The spin of six strongly repelling electrons on a seven-site cluster with 11 bonds

The seven sites have one orbital each, and the 11 bonds are 1–2–…–7, 1–4, 1–5, 1–7, 2–7 and 3–6. The Hamiltonian is H = −t Σ hᵢⱼ + U Σ nᵢ↑nᵢ↓, where hᵢⱼ = Σσ (c†ᵢσ cⱼσ + h.c.) hops along a bond. Here t = 1, so energies are in units of t.

This finite Hubbard model holds six electrons, and E(S) is its lowest energy with total spin S. Which spin does the ground state have at large U, and from which U on can that be proved?

Each U that suffices for the proof is rounded up, as are bounds marked ≤. Ratios come from the printed numbers.

The one-electron levels are −3.17741, −1, −0.67836, −0.41421, 1, 1.85577 and 2.41421. The fully polarized state fills the lowest six, for an energy of −2.4142 at any U. There is one hole, and the product of the matrix elements −t is negative around the loop through sites 1, 2 and 7, so Nagaoka's sign condition fails. Let T be the hopping, P project on states with no doubly occupied site, and Q = 1 − P. At U = ∞ only PTP is left.

S | multiplets in P | in Q | lowest of T | lowest of PTP
0 | 35 | 455 | −9.7115 | −2.92992
1 | 63 | 525 | −9.4474 | −2.96107
2 | 35 | 105 | −7.4474 | −2.82711
3 | 7 | 0 | −2.4142 | −2.41421

The triplet wins at U = ∞, and since that state feels no repulsion, its energy E* ≈ −2.96107 is an upper bound at every U. For another spin, let γ be the height of PTP above E*, and κ the depth of T below E*, so that Q(H − E*)Q ≥ U − κ. With B = QTP, the Schur complement shows that this spin lies above E* once U > κ + ‖B(PTP − E*)⁻¹B†‖, and more crudely once U > κ + ‖B‖²/γ. For S = 0 the crude value is about 6.7504 + 24.34/0.03115. Keeping all of QHQ gives the exact U at which the spin passes E*. Each value is rounded up and verified (0.2 s in all), and covers every larger U. S = 3 has no states in Q, and stays above E*.

S | κ | γ | ‖B‖² | U that suffices: crude | with the resolvent | with all of QHQ
0 | 6.7504 | 0.03115 | 24.34 | 789 | 608 | 601
2 | 4.4863 | 0.13396 | 13.70 | 107 | 94.8 | 89.7

So the ground state is a triplet for every U ≥ 601. The crude test asks for 1.31 times that, and the resolvent for 1.01 times. The triplet's own energy is lower at finite U, and an upper bound found at one U holds for all smaller U. Using it in place of E* extends the proof a step at a time.

from U | E(1) ≤ | first other spin to reach it | proved down to U
601 | −2.9895 | 0 | 316
316 | −3.0153 | 0 | 221
221 | −3.0388 | 0 | 174
174 | −3.0599 | 0 | 147
147 | −3.0782 | 0 | 129
129 | −3.0946 | 0 | 116
116 | −3.1097 | 0 | 107
107 | −3.1223 | 0 | 99.6

Together these prove S = 1 for all U ≥ 99.6, where we stop. Uncertified values of E(S) − E*, for the spins that depend on U, are:

U | S = 0 | S = 1 | S = 2
10 | −1.841 | −1.686 | −1.053
20 | −0.956 | −0.872 | −0.470
50 | −0.359 | −0.348 | −0.107
100 | −0.160 | −0.173 | 0.014
200 | −0.063 | −0.086 | 0.074
500 | −0.006 | −0.034 | 0.110
1000 | 0.012 | −0.017 | 0.122

Other electron numbers N < 7 go the same way.

N | E* | other S | κ | γ | ‖B‖² | U with the resolvent | with all of QHQ
2 | −5.3983 (S = 0) | 1 | −1.2209 | 1.2209 | 0.00 | 0 | 0
3 | −5.6214 (S = 1/2) | 3/2 | −0.7656 | 0.7656 | 0.00 | 0 | 0
4 | −5.3352 (S = 1) | 0 | 3.0196 | 0.1975 | 20.78 | 72.3 | 66
4 | the same | 2 | −0.0652 | 0.0652 | 0.00 | 0 | 0
5 | −4.7496 (S = 3/2) | 1/2 | 4.2836 | 0.2437 | 21.19 | 65.6 | 59.5
5 | the same | 5/2 | −0.4796 | 0.4796 | 0.00 | 0 | 0